Ground-state phase diagram of the hard-core lattice gas on the chain

The infinite chain has a site at every integer x, and R is the distance between two sites. Each site has an occupation n = 0 or 1, and H = Σ V nᵢnⱼ − Σ μ nᵢ, counting each pair once, with couplings labelled by symmetry class. No two particles may form a pair of class 1, 2, 3 or 4.

class | R² | example | pairs per site
1 | 1 | 0 to 1 | 1
2 | 4 | 0 to 2 | 1
3 | 9 | 0 to 3 | 1
4 | 16 | −3 to 1 | 1
5 | 25 | −4 to 1 | 1
7 | 49 | −5 to 2 | 1
8 | 64 | −5 to 3 | 1

Bound the ground-state energy per site, E₀, for all real V₅, V₇, V₈ and μ.

With spatial averages θ = ⟨n⟩ and P = ⟨nᵢnⱼ⟩, the energy per site is E = −μθ + V₅P₅ + V₇P₇ + V₈P₈. An inequality that holds in every state of a small cluster can be averaged over all the cluster's symmetry images. That makes it a linear constraint on these moments in any configuration, periodic or not. Below, a, b, c, … are the values on a cluster's sites, in order, and brackets give the classes of their pairs.

On the straight row a at −5, b at 0, c at 2, d at 3 [bc, bd, cd excluded; ab in class 5; ac in 7; ad in 8], the integer N = b+c+d−a has ⟨N⟩ = 2θ and ⟨N²⟩ = 4θ − 2P₅ − 2P₇ − 2P₈, so N(N−1) ≥ 0 gives L₁ = θ − P₅ − P₇ − P₈ ≥ 0.
On the straight row a at −3, b at −2, c at −1, d at 0, e at 1, f at 2, g at 3, k at 4, l at 5, add these lines, whose means follow the arrows:
  a + l − 2(b + c + d + e + f + g + k) → −12θ
  2(bg + ck) − (af + dl) → 2P₅
  −(ak + bl) → −2P₇
  −4al → −4P₈
  2bk − (ag + cl) → 0, in a further class 6, with R² = 36
Over 20 allowed states the least sum is −2, so L₂ = 1 − 6θ + P₅ − P₇ − 2P₈ ≥ 0.

These, with the obvious P₅ ≥ 0, P₇ ≥ 0 and P₈ ≥ 0, enclose a polytope with 5 vertices. As E is linear, its least value at a vertex bounds E₀ from below.

vertex | k with Lₖ = 0 | θ | P₅ | P₇ | P₈ | E
I | 1 | 0 | 0 | 0 | 0 | 0
II | 1, 2 | 1/5 | 1/5 | 0 | 0 | (V₅ − μ)/5
III | 2 | 1/6 | 0 | 0 | 0 | −μ/6
IV | 1, 2 | 1/7 | 0 | 1/7 | 0 | (V₇ − μ)/7
V | 1, 2 | 1/8 | 0 | 0 | 1/8 | (V₈ − μ)/8

Periodic structures realize these:
I: the empty lattice.
II: particles only where x ≡ 0 mod 5 (5-site cell).
III: particles only where x ≡ 0 mod 6 (6-site cell).
IV: particles only where x ≡ 0 mod 7 (7-site cell).
V: particles only where x ≡ 0 mod 8 (8-site cell).

As all 5 are realized, the bound is always exact. A realized vertex is a ground state wherever no adjacent vertex (in brackets) is lower, for example:
III: μ ≥ 0 (I), 6V₅ ≥ μ (II), 6V₇ + μ ≥ 0 (IV), 3V₈ + μ ≥ 0 (V).
IV: μ ≥ V₇ (I), 7V₅ ≥ 5V₇ + 2μ (II), 6V₇ + μ ≤ 0 (III), 7V₈ + μ ≥ 8V₇ (V).
V: μ ≥ V₈ (I), 8V₅ ≥ 5V₈ + 3μ (II), 3V₈ + μ ≤ 0 (III), 8V₇ ≥ 7V₈ + μ (IV).

The last table starts from the box in which each moment has its own range, and admits the Lₖ by cluster size. It counts the region's vertices and those that a structure realizes. The searches whose results were kept took 0.05 s, with candidate clusters and inequalities already listed.

inequalities | vertices | realized | relative volume
none | 16 | 1 | 40300
up to 4 sites | 5 | 1 | 1680
up to 9 sites | 5 | 5 | 1.00